Building the Kantorovich potential of three electrons on 11 sites of a honeycomb lattice

A finite lattice model has three electrons, at most one per site. Along two unit vectors at 60°, the sites are A (2,0), B (4,0), C (0,1), D (2,1), E (3,1), F (0,2), G (1,2), H (3,2), J (1,3), K (2,3), L (0,4):

     A   B
  C   D E
   F G   H
      J K
     L

The Coulomb pair energy 36/r is rounded to w = 36, 21, 18, 14, 12, 10, 10, 9 at squared distances r² = 1, 3, 4, 7, 9, 12, 13, 16. The mean occupations are ρ = A 0.2, B 0.2, C 0.2, D 0.4, E 0.3, F 0.3, G 0.4, H 0.2, J 0.3, K 0.3, L 0.2. A plan is a mixture of configurations (lists of occupied sites) with these means, and V is the least mean repulsion of any plan. No quantum state with these occupations has less.

The pair energies are
   B  C  D  E  F  G  H  J  K  L
A 18 21 36 21 18 21 14 14 12 10
B    10 21 36 10 14 21 12 14  9
C       18 12 36 21 10 14 10 12
D          36 21 36 21 21 18 14
E             14 21 36 18 21 12
F                36 12 21 14 18
G                   18 36 21 21
H                      21 36 14
J                         36 36
K                            21

Given any potential u on the sites, call a configuration's repulsion minus its sum of u its net energy. If c is the lowest of the 165 net energies, averaging gives V ≥ c + Σ u_i ρ_i. Start from the Hartree potential Σ_{j≠i} w_ij ρ_j, rounded: u = A 55, B 47, C 48, D 65, E 62, F 56, G 68, H 59, J 65, K 56, L 49. The lowest is CEJ, with c = 44 − 48 − 62 − 65 = −131, so V ≥ −131 + 176.5 = 45.5.

If every lowest configuration has at most k electrons in a set S, but ρ(S) > k, raising u on S by δ gains δ(ρ(S) − k), until a fuller configuration ties. Each step scans many sets for an S with a large gain. It lists the configurations that are lowest, then one that ties with them soonest and its present net energy.
1. S = BCDFGL has ρ = 1.7 but gets 1 from CEJ. CGH has 2 there, at 49 − 48 − 68 − 59 = −126, so δ = 5. Now u = (55, 52, 53, 70, 62, 61, 73, 59, 65, 56, 54), c = −136, V ≥ 49.
2. S = AK has ρ = 0.5 but gets none from CEJ, CGH, DFH. AGH has 1 there, at 53 − 55 − 73 − 59 = −134, so δ = 2. Now u = (57, 52, 53, 70, 62, 61, 73, 59, 65, 58, 54), c = −136, V ≥ 50.
3. S = BDEG has ρ = 1.3 but gets 1 from AGH, CEJ, CGH, DFH, DFK. BGL has 2 there, at 44 − 52 − 73 − 54 = −135, so δ = 1. Now u = (57, 53, 53, 71, 63, 61, 74, 59, 65, 58, 54), c = −137, V ≥ 50.3.
4. S = ABDE has ρ = 1.1 but gets at most 1 from AGH, BGL, CEJ, CGH, DFH, DFK, EGL. BDJ has 2 there, at 54 − 53 − 71 − 65 = −135, so δ = 2. Now u = (59, 55, 53, 73, 65, 61, 74, 59, 65, 58, 54), c = −139, V ≥ 50.5.

The lowest configurations can now be mixed into ρ, and such a plan attains the bound:
probability | configuration | repulsion | sum of u
0.3 | DFK | 21 + 18 + 14 = 53 | 192
0.2 | AGH | 21 + 14 + 18 = 53 | 192
0.2 | CEJ | 12 + 14 + 18 = 44 | 183
0.1 | BDJ | 21 + 12 + 21 = 54 | 193
0.1 | BGL | 14 + 9 + 21 = 44 | 183
0.1 | EGL | 21 + 12 + 21 = 54 | 193
Hence V = 0.3·53 + 0.2·53 + 0.2·44 + 0.1·54 + 0.1·44 + 0.1·54 = 50.5, which is 37.64 below the mean field, Σ_{i<j} w_ij ρ_i ρ_j = 88.14. Relative to that 37.64, the gap was 13% initially, 4.0% after step 1, 1.3% after step 2 and 0.53% after step 3.

Other starting points would have given:
trial potential | u, rounded | lowest | V ≥ | gap
zero | 0, 0, 0, 0, 0, 0, 0, 0, 0, 0, 0 | BCL | 31 | 52%
the Fermi–Amaldi potential, 2/3 of Σ_{j≠i} w_ij ρ_j | 37, 31, 32, 43, 41, 38, 45, 39, 43, 37, 33 | CEJ | 45.3 | 14%
the potential of ρ less the one unit of charge nearest the site (its own first) | 32, 26, 27, 44, 37, 33, 46, 33, 40, 33, 28 | CEJ | 48.1 | 6.4%